Density-matrix bounds for SO₂⁺ as O1–S–O2 bends, (7e, 5o)

The model geometry is C2v, with these bond lengths in Å: each S–O 1.44. Angle: O1–S–O2 131°. From there the angle O1–S–O2 is set to θ = 90°, 105°, 120°, 135°, 150°, 165° and 180°. At each point H is the Coulomb Hamiltonian of 7 electrons in the 5 natural orbitals of a ²A₁ CASSCF/cc-pVDZ solution, with 12 inner orbitals (6 a₁, 2 b₁, 4 b₂) kept full. The orbitals are instead those of ²B₂ at 90°. This finite model is defined by its integrals in double precision, and its lower bounds say nothing about the continuum.

Orbitals at 135° (C2v labels; main atomic weights):
1 (a₁): nonbonding; S 3s 36%, O 2p 28%, S 3p 18%
2 (b₂): mixed; O 2p 82%, S 3p 12%
3 (a₂): nonbonding π; O 2p 97%
4 (a₁): mixed; O 2p 63%, S 3s 18%
5 (b₁): π*(S–O); S 3p 51%, O 2p 47%

E(θ) is H's lowest doublet eigenvalue, in millihartree (mEh) from −546.722 hartree. The correlation energy will mean its depth below Φ, the high-spin determinant of these orbitals with most weight in that state. How do the lower bounds hold up along this path, and what do they prove about its shape?

Energy bounds are rounded outwards (lower ones down, upper ones up). The gaps and percentages that follow come from the printed numbers, and are rounded up where marked ≤.

⟨H⟩ is linear in the one- and two-electron density matrices (the moments), so its minimum under conditions that every state obeys is a lower bound, here certified in interval arithmetic. The minimizing moments are called the optimum. With annihilators a, occupations n = a†a and their total N, ⟨B†B⟩ ≥ 0 for any linear combination B of monomials aa (D), a†a† (Q) or a†a (G). For aaa (T1) or a†aa (T2), the three-electron terms cancel in ⟨B†B + BB†⟩ ≥ 0. With S_z = S = 1/2, the sum rules are ⟨X(N↑ − 4)⟩ = ⟨X(N↓ − 3)⟩ = ⟨XS₊⟩ = 0 for X = 1 or a†a.

Full CI gives the trial state Ψ, which is numerically exact, so the gaps below are the lower bounds' own slack.
θ | state | natural occupations | weight of Φ | correlation energy | E ≤
90° | ²B₂ | 2.00 1.93 1.91 1.07 0.10 | 0.92 | 78.2 | −65.770
105° | ²A₁ | 2.00 1.92 1.89 1.08 0.12 | 0.90 | 79.2 | −47.769
120° | ²A₁ | 2.00 1.94 1.90 1.06 0.10 | 0.92 | 72.6 | −68.415
135° | ²A₁ | 2.00 1.96 1.91 1.04 0.10 | 0.93 | 66.0 | −66.279
150° | ²A₁ | 2.00 1.97 1.91 1.03 0.09 | 0.94 | 60.4 | −49.100
165° | ²A₁ | 2.00 1.97 1.91 1.02 0.09 | 0.94 | 57.1 | −20.558
180° | ²A₁ | 2.00 1.98 1.91 1.02 0.09 | 0.94 | 59.1 | 4.532

Lower bounds, with each gap as a share of the correlation energy:
θ | DQ | DQG | DQG+T1 | DQG+T1+T2
90° | −185.5 (153%) | −71.05 (6.8%) | −65.919 (0.19%) | −65.771 (≤ 0.0013%)
105° | −168.4 (152%) | −52.62 (6.1%) | −48.875 (1.4%) | −47.770 (≤ 0.0013%)
120° | −179.2 (153%) | −72.14 (5.1%) | −69.296 (1.2%) | −68.416 (≤ 0.0014%)
135° | −165.8 (151%) | −69.11 (4.3%) | −66.994 (1.1%) | −66.280 (≤ 0.0016%)
150° | −137.1 (146%) | −51.26 (3.6%) | −49.668 (0.94%) | −49.101 (≤ 0.0017%)
165° | −100.0 (139%) | −22.350 (3.1%) | −21.033 (0.83%) | −20.559 (≤ 0.0018%)
180° | −77.9 (139%) | 2.652 (3.2%) | 3.986 (0.92%) | 4.531 (≤ 0.0017%)
mean seconds | 0.02 | 0.05 | 0.07 | 0.2

Next is the DQG optimum, uncertified. An eigenvalue is the least value of a condition's mean square over B with coefficients of norm 1 (– if above −10⁻⁵).
θ | DQG gap | largest difference from Ψ's occupations | T1 eigenvalue | T2 eigenvalue | gap closed by T1
90° | 5.28 | 0.024 | −0.011 | −0.011 | 97%
105° | 4.851 | 0.022 | −0.013 | −0.014 | 77%
120° | 3.725 | 0.015 | −0.0087 | −0.010 | 76%
135° | 2.831 | 0.011 | −0.0061 | −0.0073 | 75%
150° | 2.16 | 0.0077 | −0.0045 | −0.0055 | 74%
165° | 1.792 | 0.0063 | −0.0034 | −0.0041 | 73%
180° | 1.880 | 0.0067 | −0.0032 | −0.0038 | 71%

At 90°, where the DQG gap is largest in mEh, Ψ has the leading weights |22210⟩ 0.918, |21121⟩ 0.066, |22012⟩ 0.014 (digits are occupations of that point's natural orbitals, in order). The DQG optimum violates T2, for example on orbitals 3 [nonbonding π], 4 [nonbonding] and 5 [π*(S–O)]. Take B₁ = a†₃↑a₅↓a₄↓ and B₂ = a†₅↑a₄↓a₃↓ (braces are anticommutators).
rounded mean of | Ψ | DQG
{B₁†, B₁} = (1−n₃↑)n₄↓n₅↓ + n₃↑(1−n₄↓)(1−n₅↓) = n₃↑ − n₃↑n₄↓ − n₃↑n₅↓ + n₄↓n₅↓ | 0.918 | 0.908
{B₂†, B₂} = n₃↓n₄↓(1−n₅↑) + (1−n₃↓)(1−n₄↓)n₅↑ | 0.014 | 0.014
{B₁†, B₂} = [n₄↓ + (1−n₄↓)]a†₅↑a†₅↓a₃↓a₃↑ = a†₅↑a†₅↓a₃↓a₃↑ | −0.112 | −0.135
In the last column the cross term's size exceeds the Cauchy–Schwarz limit √(0.908×0.014) = 0.113. For B = B₁ + 6B₂, ⟨B†B + BB†⟩ = 0.908 + 36×0.014 − 12×0.135 = −0.208, against 0.078 in Ψ. Alone, this 2×2 block gives E ≥ −70.20, closing 16% of the gap.

That optimum also violates T1, for example on orbitals 3 [nonbonding π], 4 [nonbonding] and 5 [π*(S–O)]. Take B₁ = a₅↓a₅↑a₄↓ and B₂ = a₄↓a₃↓a₃↑.
rounded mean of | Ψ | DQG
{B₁†, B₁} = n₄↓n₅↑n₅↓ + (1−n₄↓)(1−n₅↑)(1−n₅↓) = 1 − n₄↓ − n₅↑ − n₅↓ + n₄↓n₅↑ + n₄↓n₅↓ + n₅↑n₅↓ | 0.918 | 0.908
{B₂†, B₂} = n₃↑n₃↓n₄↓ + (1−n₃↑)(1−n₃↓)(1−n₄↓) | 0.014 | 0.014
{B₁†, B₂} = [n₄↓ + (1−n₄↓)]a†₅↑a†₅↓a₃↓a₃↑ = a†₅↑a†₅↓a₃↓a₃↑ | −0.112 | −0.135
In the last column the cross term's size exceeds the Cauchy–Schwarz limit √(0.908×0.014) = 0.113. For B = B₁ + 6B₂, ⟨B†B + BB†⟩ = 0.908 + 36×0.014 − 12×0.135 = −0.208, against 0.078 in Ψ. Alone, this 2×2 block gives E ≥ −70.21, closing 16% of the gap.

At 135°, Ψ has the leading weights |22210⟩ 0.931, |21121⟩ 0.042, |22012⟩ 0.024. The DQG optimum violates T1, for example on orbitals 3 [nonbonding π], 4 [mixed] and 5 [π*(S–O)]. Take B₁ = a₅↓a₅↑a₄↓ and B₂ = a₄↓a₃↓a₃↑.
rounded mean of | Ψ | DQG
{B₁†, B₁} = n₄↓n₅↑n₅↓ + (1−n₄↓)(1−n₅↑)(1−n₅↓) = 1 − n₄↓ − n₅↑ − n₅↓ + n₄↓n₅↑ + n₄↓n₅↓ + n₅↑n₅↓ | 0.9323 | 0.9273
{B₂†, B₂} = n₃↑n₃↓n₄↓ + (1−n₃↑)(1−n₃↓)(1−n₄↓) | 0.0237 | 0.0260
{B₁†, B₂} = [n₄↓ + (1−n₄↓)]a†₅↑a†₅↓a₃↓a₃↑ = a†₅↑a†₅↓a₃↓a₃↑ | −0.1482 | −0.1593
In the last column the cross term's size exceeds the Cauchy–Schwarz limit √(0.9273×0.0260) = 0.1553. For B = B₁ + 6B₂, ⟨B†B + BB†⟩ = 0.9273 + 36×0.0260 − 12×0.1593 = −0.0483, against 0.0071 in Ψ. Alone, this 2×2 block gives E ≥ −68.97, closing 4.9% of the gap.

That optimum also violates T2, for example on orbitals 2 [mixed], 3 [nonbonding π], 4 [mixed] and 5 [π*(S–O)]. Take B₁ = a†₃↓a₅↑a₄↓ and B₂ = a†₅↓a₅↑a₂↓.
rounded mean of | Ψ | DQG
{B₁†, B₁} = (1−n₃↓)n₄↓n₅↑ + n₃↓(1−n₄↓)(1−n₅↑) = n₃↓ − n₃↓n₄↓ − n₃↓n₅↑ + n₄↓n₅↑ | 0.9328 | 0.9271
{B₂†, B₂} = n₂↓n₅↑(1−n₅↓) + (1−n₂↓)(1−n₅↑)n₅↓ | 0.0180 | 0.0187
{B₁†, B₂} = −[n₅↑ + (1−n₅↑)]a†₄↓a†₅↓a₃↓a₂↓ = −a†₄↓a†₅↓a₃↓a₂↓ | 0.1275 | 0.1391
In the last column the cross term's size exceeds the Cauchy–Schwarz limit √(0.9271×0.0187) = 0.1317. For B = B₁ − 6B₂, ⟨B†B + BB†⟩ = 0.9271 + 36×0.0187 − 12×0.1391 = −0.0689, against 0.0508 in Ψ. Alone, this 2×2 block gives E ≥ −69.02, closing 3.2% of the gap.

At 180°, Ψ has the leading weights |22210⟩ 0.942, |22012⟩ 0.031, |21121⟩ 0.024. The DQG optimum violates T2, for example on orbitals 2 [σ(S–O)], 3 [nonbonding π], 4 [σ*(S–O)] and 5 [π*(S–O)]. Take B₁ = a†₄↓a₃↓a₃↑ and B₂ = a†₂↓a₅↓a₃↑.
rounded mean of | Ψ | DQG
{B₁†, B₁} = n₃↑n₃↓(1−n₄↓) + (1−n₃↑)(1−n₃↓)n₄↓ = n₄↓ + n₃↑n₃↓ − n₃↑n₄↓ − n₃↓n₄↓ | 0.9455 | 0.9416
{B₂†, B₂} = (1−n₂↓)n₃↑n₅↓ + n₂↓(1−n₃↑)(1−n₅↓) | 0.0102 | 0.0102
{B₁†, B₂} = −[n₃↑ + (1−n₃↑)]a†₂↓a†₃↓a₅↓a₄↓ = −a†₂↓a†₃↓a₅↓a₄↓ | 0.0971 | 0.1052
In the last column the cross term's size exceeds the Cauchy–Schwarz limit √(0.9416×0.0102) = 0.0980. For B = B₁ − 8B₂, ⟨B†B + BB†⟩ = 0.9416 + 64×0.0102 − 16×0.1052 = −0.0888, against 0.0447 in Ψ. Alone, this 2×2 block, the better of two tried, gives E ≥ 2.837, closing 9.8% of the gap.

One point's lower bound and another's upper bound enclose E(180°) − E(120°), which the trial energies put at 72.947.
conditions | at least | at most | width over that
DQG | 2.652 − (−68.415) = 71.067 | 4.532 − (−72.14) = 76.672 | 7.7%
DQG+T1 | 3.986 − (−68.415) = 72.401 | 4.532 − (−69.296) = 73.828 | 2.0%
DQG+T1+T2 | 4.531 − (−68.415) = 72.946 | 4.532 − (−68.416) = 72.948 | 0.0027%
DQG+T1 proves that 120° is the lowest of these points in this orbital space, whereas DQG cannot rule out 90° or 135°.